The low levels of Li₄H₄¹⁵⁺ as a piece of the square lattice

Nuclei 1–8, of charges 1, 3, 1, 3, 1, 3, 1, 3, are fixed in the xy plane at (0,0), (0,1), (1,1), (1,2), (2,1), (2,2), (3,0) and (3,1), in units of 0.6. An electron in ℝ³, at distances r₁, …, r₈ from them, has H = −½Δ − 1/r₁ − 3/r₂ − 1/r₃ − 3/r₄ − 1/r₅ − 3/r₆ − 1/r₇ − 3/r₈ in atomic units. Which levels lie below −11.52, and in what order?

Bounds are rounded outwards (lower ones down, upper ones up). Gaps come from the printed bounds.

The point group C₂v makes the sites within {1,7}, {2,8}, {3,5} and {4,6} equivalent. Its 4 symmetry sectors are named here by a function that belongs to each, about the centroid, (s) being the invariant one. The second level of (s) is called 2(s). One s orbital on each of the 8 sites spans 4×(s) and 4×(x), and the 24 p orbitals span 8×(s), 8×(x), 4×(z) and 4×(xz).

The table gives the distances Rᵢⱼ and, from their unrounded values, the potential of the other charges Zⱼ and ⟨H⟩ (rounded up) in each nucleus's own 1s orbital.
site | to 1 | to 2 | to 3 | to 4 | to 5 | to 6 | to 7 | to 8 | Σ Zⱼ/Rᵢⱼ | 1s energy
1 | 0 | 0.6 | 0.849 | 1.34 | 1.34 | 1.70 | 1.8 | 1.90 | 13.1 | −9.97
2 | 0.6 | 0 | 0.6 | 0.849 | 1.2 | 1.34 | 1.90 | 1.8 | 12.1 | −16.2
3 | 0.849 | 0.6 | 0 | 0.6 | 0.6 | 0.849 | 1.34 | 1.2 | 19.6 | −12.2
4 | 1.34 | 0.849 | 0.6 | 0 | 0.849 | 0.6 | 1.70 | 1.34 | 15.0 | −18.8

By Birman–Schwinger, the levels below −(4.8)²/2 are as many as the eigenvalues above 4.8 of Σ ZᵢPᵢₙ/n, where Zᵢ is site i's charge and Pᵢₙ projects on its shell n of Sturmians (hydrogen orbitals with exponent 4.8) in the inner product of −½Δ + 11.52. Past shell N, replacing 1/n by 0 can only lower that count, and by 1/(N+1) only raise it. The larger count is finite once 16/(N+1) < 4.8, from N = 3 on. Interval arithmetic gives these numbers of levels in each sector, and of states in all:
N | (s) | (x) | (z) | others | states | time
2 | ≥1 | ≥0 | ≥0 | ≥0 | ≥1 | 6 ms
3 | 1–7 | 1–5 | 0–2 | 0–1 | 2–15 | 20 ms
4 | 2–4 | 1–2 | 0–1 | 0 | 3–7 | 30 ms
6 | 3 | 2 | 1 | 0 | 6 | 80 ms
So exactly 6 states, not counting spin, lie below −11.52.

Moving the exponent from 4.8 until a count changes encloses each level E.
level | N=4 (0.1 s) | N=6 (0.2 s) | N=10 (1.9 s) | functions | last gap/(−E)
1(s) | [−21.9, −18.4] | [−21.09, −20.34] | [−20.94, −20.81] | 880 | 0.6%
2(s) | [−18.2, −13.0] | [−16.7, −15.2] | [−16.34, −16.12] | 880 | 1%
3(s) | [−14.8, −10.1] | [−13.8, −12.5] | [−13.51, −13.33] | 880 | 1%
1(x) | [−19.1, −14.2] | [−17.9, −16.6] | [−17.60, −17.42] | 880 | 1%
2(x) | [−16.6, −9.2] | [−14.5, −12.1] | [−13.88, −13.51] | 880 | 3%
1(z) | [−13.2, −11.0] | [−12.84, −12.52] | [−12.796, −12.775] | 660 | 0.2%
Of 11 pairs of levels in different sectors, these columns order 3, 7 and 10. N = 10 proves 1(s) < 1(x) < 2(s) < (2(x), 3(s), overlapping) < 1(z).

The counts are also what Lehmann's method needs. If (H−λ)(H+11.52) is negative on the span of m independent trial functions of a sector, the top m of its counted levels lie above λ. With Ritz's upper bounds, even-tempered s, p, d and f Gaussians of that symmetry give
1(s) in [−20.88749, −20.88737], 2(s) in [−16.25886, −16.25873] and 3(s) in [−13.44886, −13.44851] (428 functions, 35 s);
1(x) in [−17.53601, −17.53588] and 2(x) in [−13.75097, −13.75072] (428 functions, 35 s).
Taking the better of each pair of bounds, 1(s) < 1(x) < 2(s) < 2(x) < 3(s) < 1(z).

The first excitation, to 1(x), costs between 3.35 and 3.36.

With all lengths times 0.5, N = 10 gives 1(s) in [−34.424, −34.372], 1(x) in [−25.901, −25.813], 2(s) in [−22.601, −22.521], 2(x) in [−15.165, −15.076], 3(s) in [−16.946, −16.882] and 1(z) in [−18.6222, −18.6128]. So on the way 2(x) crosses 3(s), 2(x) crosses 1(z) and 3(s) crosses 1(z).